Weighted cluster bounds for the spinless t–V model on the triangular necklace at n = 1/2

Spinless fermions move on an infinite one-dimensional lattice with sites A, B and C in each cell. Each cell's bonds, with the far end's cell offset in brackets, are of three types:
  α (in triangles): A–B, A–C, with t = 1, V = 3
  β (in triangles): B–C, with t = 1, V = 3
  γ (backbone): A–A(1), with t = 0.25, V = 0.75
Coordination numbers are 4 for A, and 2 for B and C.

  H = Σ_bonds [−t T_ij + V q_i q_j],

with T_ij = c†_i c_j + h.c. and q_i = n_i − ½. There are n = 1/2 fermions per site, or 3/2 per cell, and e is the ground-state energy per site. How well do clusters of 2 to 14 sites bound e from below?

Bounds are rounded outwards (lower ones down, upper ones up). Gaps come from the printed numbers.

Single bonds. First write H as a sum of two-site operators h.
  α, 2 per cell (1 = A, 2 = B): h = −T_12 + 3 q_1 q_2. With N = 0 to 2 fermions the lowest levels are 0.75, −1.75 and 0.75.
  β, 1 per cell (1 = B, 2 = C): the same h as α.
  γ, 1 per cell (1 = A, 2 = A): h = −0.25 T_12 + 0.75 q_1 q_2. The levels are 0.1875, −0.4375 and 0.1875.
The minima add, so e ≥ [2 × (−1.75) − 1.75 − 0.4375]/3 ≥ −1.8959.

Upper bounds come from trial states. Uncorrelated sites, filled at random, have energy 0. A Hartree–Fock state in a doubled cell (densities that differ by up to 0.44 on equivalent sites) gives e ≤ −0.79881. Matrix-product states of bond dimension 16 and 40 give e ≤ −0.80069 and −0.80075. A gap is the distance from a lower bound to −0.80075, relative to the energy 0.80075 gained over the uncorrelated sites.

Anderson's clusters. Averaging a ground state over the lattice's symmetries keeps its energy and gives equivalent terms equal means. The equivalent sites are B ~ C. So if a cluster operator h has the same total coefficient, for each type of term, as one cell of H − μ Σ q_i, then 3e = ⟨h⟩, which is at least the lowest level λ of h over all sectors of particle number. Each bound has its own best μ, and a cluster's means refer to a mixture of the lowest states of h with the right density. Several clusters (I, II, …) may share h, and then their λ add. In equal sharing, each of them counts once for every symmetric copy that it has per cell. The table gives the lower bound on e when each total is shared equally, and when the shares are optimized. Sites are named by position, so B1 is site B of cell 1.
row | sites | shape | bonds | largest sector | equal weights | optimized | gap | seconds
(a) | A0 B0 C0; A0 B0 A1 | triangle; path | 2α 1β; 1α 1γ | 3 | −1.40442 | −0.87417 | 9.2% | <0.1
(b) | A0 B0 C0 A1 | triangle, one dangling site | 2α 1β 1γ | 6 | −0.91719 | −0.85740 | 7.1% | <0.1
(c) | A0 B0 C0 A1 B1 | triangle, two dangling sites | 3α 1β 1γ | 10 | −1.06147 | −0.84921 | 6.1% | <0.1
(d) | A0 A1 B1 C1 A2 | triangle, two dangling sites | 2α 1β 2γ | 10 | −0.94702 | −0.82078 | 2.5% | <0.1
(e) | A0 B0 C0 A1 B1 C1 | two triangles | 4α 2β 1γ | 20 | −0.84286 | −0.84286 | 5.3% | <0.1
(f) | A0 B0 C0 A1 B1 C1 A2 | two triangles, one dangling site | 4α 2β 2γ | 35 | −0.84736 | −0.81260 | 1.5% | 0.2
(g) | A0 B0 C0 A1 B1 C1 A2 B2 | two triangles, two dangling sites | 5α 2β 2γ | 70 | −0.97801 | −0.81260 | 1.5% | 0.4
(h) | A0 A1 B1 C1 A2 B2 C2 A3 | two triangles, two dangling sites | 4α 2β 3γ | 70 | −0.89159 | −0.81105 | 1.3% | 0.2
(i) | A0 B0 C0 A1 B1 C1 A2 B2 C2 | three triangles | 6α 3β 2γ | 126 | −0.81069 | −0.80901 | 1.0% | 0.2
(j) | A0 B0 C0 A1 B1 C1 A2 B2 C2 A3 | three triangles, one dangling site | 6α 3β 3γ | 252 | −0.84185 | −0.80890 | 1.0% | 0.7
(k) | A0 B0 C0 A1 B1 C1 A2 B2 C2 A3 B3 C3 | four triangles | 8α 4β 3γ | 924 | −0.81419 | −0.80847 | 0.96% | 1
(l) | A0 B0 C0 A1 B1 C1 A2 B2 C2 A3 B3 C3 A4 B4 | four triangles, two dangling sites | 9α 4β 4γ | 3432 | −0.89698 | −0.80532 | 0.57% | 6
(m) | A0 A1 B1 C1 A2 B2 C2 A3 B3 C3 A4 B4 C4 A5 | four triangles, two dangling sites | 8α 4β 5γ | 3432 | −0.84996 | −0.80479 | 0.50% | 4
With equal weights (c), (d), (f), (g), (h), (j), (k), (l) and (m) each lose to some smaller cluster. Optimized, (i) with 9 sites beats every equal-weight row.

Number the sites as listed, from 1. Row (a) has bonds α 12 13, β 23 in I and α 12, γ 13 in II. Its optimized weights, at μ = 0.99, round to
  h on I = −1.75(T_12 + T_13)/2 − T_23 + 6(q_1 q_2 + q_1 q_3)/2 + 3 q_2 q_3 − 0.76 q_1 − 2(q_2 + q_3)/2.
  h on II = −0.25 T_12 − 0.25 T_13 + 0.75 q_1 q_3 − 0.12 q_1 − 0.11 q_3 + 0.02 q_2.
With 0, 1, 2, … fermions the lowest levels are about 3.63, −2.134, −2.134, 0.87 on I; 0.29, −0.490, −0.489, 0.08 on II. The proved minima give e ≥ [−2.13408 − 0.49026]/3 = −0.87478. A separate certificate, not shown, has less rounded coefficients, and its own minima over all particle numbers give −0.87417.

Row (c) has bonds α 12 13 45, β 23, γ 14. Its optimized weights, at μ = 1.15, round to
  h = −1.84(T_12 + T_13)/2 − 0.16 T_45 − T_23 − 0.25 T_14 + 6.05(q_1 q_2 + q_1 q_3)/2 − 0.05 q_4 q_5 + 3 q_2 q_3 + 0.75 q_1 q_4 − 0.91 q_1 − 0.24 q_4 − 2.31(q_2 + q_3)/2 + 0.01 q_5.
The levels are about 4.16, −1.95, −2.548, −2.551, −2.513, 0.71. The proved minimum gives e ≥ −2.55092/3 ≥ −0.85031. A separate certificate with less rounded coefficients gives −0.84921.

Row (d) has bonds α 23 24, β 34, γ 12 25. Its optimized weights, at μ = 1.097, round to
  h = −2(T_23 + T_24)/2 − T_34 − 0.25(T_12 + T_25)/2 + 6(q_2 q_3 + q_2 q_4)/2 + 3 q_3 q_4 + 0.75(q_1 q_2 + q_2 q_5)/2 − 0.115(q_1 + q_5)/2 − 0.982 q_2 − 2.194(q_3 + q_4)/2.
The levels are about 4.08, −2.11, −2.463, −2.462, −2.462, 0.79. The proved minimum gives e ≥ −2.46263/3 ≥ −0.82088. A separate certificate with less rounded coefficients gives −0.82078.

Row (i) has bonds α 12 13 45 46 78 79, β 23 56 89, γ 14 47. In its certificate, at μ = 1.124, h is the sum over rows of the coefficient times the average of the operators.
operators | equal share | mean at equal shares (uncertified) | optimized coefficient, rounded
T_ij on α bonds, total −2:
  T_12, T_13, T_78, T_79 | 2/3 | 0.28 | −1.623
  T_45, T_46 | 1/3 | 0.31 | −0.377
T_ij on β bonds, total −1:
  T_23, T_89 | 2/3 | 0.88 | −0.928
  T_56 | 1/3 | 0.89 | −0.072
q_i q_j on α bonds, total 6:
  q_1 q_2, q_1 q_3, q_7 q_8, q_7 q_9 | 2/3 | −0.03 | 4.998
  q_4 q_5, q_4 q_6 | 1/3 | −0.03 | 1.002
q_i q_j on β bonds, total 3:
  q_2 q_3, q_8 q_9 | 2/3 | −0.19 | 2.471
  q_5 q_6 | 1/3 | −0.20 | 0.529
q_i on A, total −1.124:
  q_1, q_7 | 2/3 | 0.15 | −0.793
  q_4 | 1/3 | 0.04 | −0.331
q_i on B and C, total −2.248:
  q_2, q_3, q_8, q_9 | 2/3 | −0.06 | −1.957
  q_5, q_6 | 1/3 | −0.05 | −0.291
The terms that leave no choice add −0.25(T_14 + T_47)/2 + 0.75(q_1 q_4 + q_4 q_7)/2.
The levels are about 4.12, 1.50, −1.12, −2.28, −2.427, −2.427, −2.428, −1.97, −0.63, 0.75. The proved minimum gives e ≥ −2.42798/3 ≥ −0.80933. A separate certificate with less rounded coefficients gives −0.80901. Equal weights let ⟨q_1⟩ exceed ⟨q_4⟩ by 0.11, and the optimum brings both to about 0.11.

The gap 0.00826 of (i) splits among the terms of H by the difference of their uncertified means:
term | coefficient per site | mean in the bound | in the best trial state | part of the gap
T_ij on α bonds | −2/3 | 0.29363 | 0.29713 | −0.0023
T_ij on β bonds | −1/3 | 0.88686 | 0.88425 | 0.0009
T_ij on γ bonds | −1/12 | 0.52135 | 0.45168 | 0.0058
q_i q_j on α bonds | 2 | −0.02818 | −0.02892 | −0.0015
q_i q_j on β bonds | 1 | −0.19360 | −0.19212 | 0.0015
q_i q_j on γ bonds | 0.25 | −0.09691 | −0.08123 | 0.0039

Result: −0.80479 ≤ e ≤ −0.80075, a gap of 0.50%. The lower bound comes from row (m), by a separate certificate that is not shown.